Diffusion coefficient of an exclusion process with longer or concerted jumps

Each site of an infinite chain is empty (0) or holds a particle (1). Strings of adjacent sites change at these rates:
1101 ⇌ 1011: 2 both ways
110 ⇌ 011: 2 both ways
In equilibrium the sites are independent, and 0, 1 have probabilities 1/3, 2/3. Particles are conserved, so there is no gap: if nothing else is conserved, hydrodynamics predicts that a wave of small wave number k relaxes at the rate Dk². Bound the Green–Kubo coefficient D.

Bounds are rounded outwards (lower ones down, upper ones up). Percentages come from the printed bounds, and the one after “at least” is rounded down.

The density is 2/3, and the particle number's variance per site is χ = 2/9. By the Varadhan–Spohn formula, Dχ is the infimum of ΣPc(d + δG)². The sum is over the forward moves, of probability P, rate c and particle displacement d, and δG is the change in any weighted count G of local patterns. G = 0 gives Dχ ≤ (8/81)(2) + (4/27)(2)(4) = 112/81, so D ≤ 56/9.

Upper bounds. Let N count a pattern, with * for any site. Scaling one count optimally removes b²/A, where b = ΣPc·d·δG and A = ΣPc·δG². For G = N(1*11) − N(11*1), the flux Pc splits by (d, δG) as (1, 0): 1024/6561, (1, 1): 256/6561, (1, 2): 16/6561, (2, −2): 32/19683, (2, −1): 736/19683, (2, 0): 1432/6561, (2, 1): 736/19683, (2, 2): 32/19683. The distinct gains from a pattern of up to 4 sites that contains no 0, alone or less its mirror image:
G | b | A | D ≤
N(1*11) | 16/729 | 592/2187 | 6.215
N(1*11) − N(11*1) | 32/729 | 896/6561 | 6.159

Lower bounds. Take other reversible rates a, of either sign, on the same moves, such that forward minus backward rates in a window equal h(window less its last site) − h(window less its first). Then ΣPa·δG = 0 for every G, and Cauchy–Schwarz gives Dχ ≥ (ΣPad)²/Σ(Pa²/c).
With each rule padded to 4 sites (an odd extra site goes on the right), take a = 1 for 1100→0110, 1 for 1101→0111, and otherwise 0. Then h = [11*], where brackets test a pattern. So Dχ ≥ (8/27)²/(2/27), and D ≥ 16/3.
With each rule padded to 6 sites (an odd extra site goes on the right), take a = 1 for 011010→010110, 3 for 011011→010111, 3 for 111010→110110, 5 for 111011→110111, 13 for 011000→001100, 13 for 011001→001101, 12 for 011010→001110, 12 for 011011→001111, 12 for 111000→101100, 12 for 111001→101101, 9 for 111010→101110, 9 for 111011→101111. Then h = 13[*11**] − [*111*] + [1*11*] + 2[1*111] − 2[11*11] − [111**]. So Dχ ≥ (32/9)²/(6962/729), and D ≥ 5.956.

Optimizing over all patterns, or all such rates, within a window:
sites | independent choices of a | D ≥ | D ≤ | seconds
2 | – | – | 6.223 | <0.01
3 | – | – | 6.223 | <0.01
4 | 1 | 5.333 | 6.159 | <0.01
5 | – | – | 6.155 | 0.01
6 | 3 | 5.957 | 6.143 | 0.05
7 | – | – | 6.140 | 0.2
8 | 7 | 6.018 | 6.138 | 1
10 | 25 | 6.088 | – | 1

So 6.088 ≤ D ≤ 6.138, a width of 0.81% of the upper bound. The uncorrelated estimate G = 0 is too high by at least 1.3%. With the same rates at other densities (a on 8 sites, G on 7):
density | bound from G = 0 | D ≥ | D ≤
2/11 | 1.521 | 1.483 | 1.490
2/5 | 3.520 | 3.388 | 3.430
6/7 | 8.327 | 8.183 | 8.302
18/19 | 9.374 | 9.310 | 9.370